Kerr modes with hopping on an open chain of five sites

The a are boson annihilation operators, with no limit on the numbers n = a†a. Enclose the lowest eigenvalue E₀ of
  (a) H = 4a₁†a₁ + 4a₂†a₂ + 4a₃†a₃ + 4a₄†a₄ − 8a₅†a₅ + a₁†²a₁² + a₂†²a₂² + a₃†²a₃² + a₄†²a₄² + a₅†²a₅² − (4a₂†a₁ + 4a₁² + 3a₃†a₂ + 4a₂² + 2a₄†a₃ + 2a₃² + 4a₅†a₄ + 4a₄² + 4a₅² + h.c.)
  (b) H = 4a₁†a₁ − 4a₂†a₂ − 4a₃†a₃ − 4a₄†a₄ + 4a₅†a₅ + 2a₁†²a₁² + a₂†²a₂² + 2a₃†²a₃² + a₄†²a₄² + 2a₅†²a₅² − (6a₂†a₁ + 6a₁² + 3a₃†a₂ + 6a₂² + 3a₄†a₃ + 6a₃² + 6a₅†a₄ + 6a₄² + 6a₅² + h.c.)
  (c) H = −8a₁†a₁ + a₂†a₂ + a₃†a₃ + a₄†a₄ − 8a₅†a₅ + 2a₁†²a₁² + a₂†²a₂² + 2a₃†²a₃² + a₄†²a₄² + 2a₅†²a₅² − (2a₂†a₁ + 8a₁² + 6a₃†a₂ + 6a₄†a₃ + 4a₃² + 2a₅†a₄ + 8a₅² + h.c.)

Bounds are rounded outwards (lower ones down, upper ones up). Percentages come from the rounded numbers as printed.

(a) With |A|² = A†A, put each term that changes the n's into a square:
  4|a₁ − a₂|² = 4a₁†a₁ + 4a₂†a₂ − (4a₂†a₁ + h.c.)
  (1/4)|3a₂ − 4a₃|² = (9/4)a₂†a₂ + 4a₃†a₃ − (3a₃†a₂ + h.c.)
  (1/6)|4a₃ − 3a₄|² = (8/3)a₃†a₃ + (3/2)a₄†a₄ − (2a₄†a₃ + h.c.)
  (1/3)|4a₄ − 3a₅|² = (16/3)a₄†a₄ + 3a₅†a₅ − (4a₅†a₄ + h.c.)
  |−4 + a₁²|² = 16 + a₁†²a₁² − (4a₁² + h.c.)
  (4/5)|−5 + a₂²|² = 20 + (4/5)a₂†²a₂² − (4a₂² + h.c.)
  (2/3)|−3 + a₃²|² = 6 + (2/3)a₃†²a₃² − (2a₃² + h.c.)
  (2/11)|−11 + 2a₄²|² = 22 + (8/11)a₄†²a₄² − (4a₄² + h.c.)
  (4/9)|−9 + a₅²|² = 36 + (4/9)a₅†²a₅² − (4a₅² + h.c.)
Since a†²a² = n(n − 1), what is left is −100 and a function of each whole number n:
  nothing on site 1
  (1/5)n₂(n₂ − 1) − (9/4)n₂ ≥ −15/2, at n₂ = 6
  (1/3)n₃(n₃ − 1) − (8/3)n₃ ≥ −20/3, at n₃ = 4
  (3/11)n₄(n₄ − 1) − (17/6)n₄ ≥ −97/11, at n₄ = 6
  (5/9)n₅(n₅ − 1) − 11n₅ ≥ −60, at n₅ = 10
The squares are nonnegative, so adding all this gives E₀ ≥ −182.9849.

For an upper bound, take coherent states with α = (2, 2.2, 1.8, 2.4, 3), which replace each a and a† by its α. Then ⟨H⟩ = 4·4 + 4·4.84 + 4·3.24 + 4·5.76 − 8·9 + 16 + 23.4256 + 10.4976 + 33.1776 + 81 − 8·4.4 − 8·4 − 6·3.96 − 8·4.84 − 4·4.32 − 4·3.24 − 8·7.2 − 8·5.76 − 8·9 = −172.1392.

Hence −182.9849 ≤ E₀ ≤ −172.1392, a gap of 6.3% of the trial energy's depth below the vacuum (at 0).

(b) Take
  |3a₁ − 2a₂|² = 9a₁†a₁ + 4a₂†a₂ − (6a₂†a₁ + h.c.)
  (1/4)|3a₂ − 4a₃|² = (9/4)a₂†a₂ + 4a₃†a₃ − (3a₃†a₂ + h.c.)
  (1/4)|4a₃ − 3a₄|² = 4a₃†a₃ + (9/4)a₄†a₄ − (3a₄†a₃ + h.c.)
  |2a₄ − 3a₅|² = 4a₄†a₄ + 9a₅†a₅ − (6a₅†a₄ + h.c.)
  (3/2)|−4 + a₁²|² = 24 + (3/2)a₁†²a₁² − (6a₁² + h.c.)
  (6/11)|−11 + a₂²|² = 66 + (6/11)a₂†²a₂² − (6a₂² + h.c.)
  |−6 + a₃²|² = 36 + a₃†²a₃² − (6a₃² + h.c.)
  (6/11)|−11 + a₄²|² = 66 + (6/11)a₄†²a₄² − (6a₄² + h.c.)
  (3/2)|−4 + a₅²|² = 24 + (3/2)a₅†²a₅² − (6a₅² + h.c.)
What is left is −216 and
  (1/2)n₁(n₁ − 1) − 5n₁ ≥ −15, at n₁ = 5
  (5/11)n₂(n₂ − 1) − (41/4)n₂ ≥ −63, at n₂ = 12
  n₃(n₃ − 1) − 12n₃ ≥ −42, at n₃ = 6
  (5/11)n₄(n₄ − 1) − (41/4)n₄ ≥ −63, at n₄ = 12
  (1/2)n₅(n₅ − 1) − 5n₅ ≥ −15, at n₅ = 5
So E₀ ≥ −414.

For an upper bound, take coherent states with α = (2, 3.5, 2.5, 3.5, 2). Then ⟨H⟩ = 4·4 − 4·12.25 − 4·6.25 − 4·12.25 + 4·4 + 2·16 + 150.0625 + 2·39.0625 + 150.0625 + 2·16 − 12·7 − 12·4 − 6·8.75 − 12·12.25 − 6·8.75 − 12·6.25 − 12·7 − 12·12.25 − 12·4 = −386.75.

Hence −414 ≤ E₀ ≤ −386.75, a gap of 7.0% of the trial energy's depth below the vacuum (at 0).

(c) Take
  (1/3)|2a₁ − 3a₂|² = (4/3)a₁†a₁ + 3a₂†a₂ − (2a₂†a₁ + h.c.)
  6|a₂ − a₃|² = 6a₂†a₂ + 6a₃†a₃ − (6a₃†a₂ + h.c.)
  6|a₃ − a₄|² = 6a₃†a₃ + 6a₄†a₄ − (6a₄†a₃ + h.c.)
  (1/3)|3a₄ − 2a₅|² = 3a₄†a₄ + (4/3)a₅†a₅ − (2a₅†a₄ + h.c.)
  (4/3)|−6 + a₁²|² = 48 + (4/3)a₁†²a₁² − (8a₁² + h.c.)
  (4/5)|−5 + a₃²|² = 20 + (4/5)a₃†²a₃² − (4a₃² + h.c.)
  (4/3)|−6 + a₅²|² = 48 + (4/3)a₅†²a₅² − (8a₅² + h.c.)
What is left is −116 and
  (2/3)n₁(n₁ − 1) − (28/3)n₁ ≥ −112/3, at n₁ = 7
  n₂(n₂ − 1) − 8n₂ ≥ −20, at n₂ = 4
  (6/5)n₃(n₃ − 1) − 11n₃ ≥ −31, at n₃ = 5
  n₄(n₄ − 1) − 8n₄ ≥ −20, at n₄ = 4
  (2/3)n₅(n₅ − 1) − (28/3)n₅ ≥ −112/3, at n₅ = 7
So E₀ ≥ −785/3 ≥ −261.6667.

For an upper bound, take coherent states with α = (2.5, 2, 2, 2, 2.5). Then ⟨H⟩ = −8·6.25 + 4 + 4 + 4 − 8·6.25 + 2·39.0625 + 16 + 2·16 + 16 + 2·39.0625 − 4·5 − 16·6.25 − 12·4 − 12·4 − 8·4 − 4·5 − 16·6.25 = −235.75.

Hence −261.6667 ≤ E₀ ≤ −235.75, a gap of 11% of the trial energy's depth below the vacuum (at 0).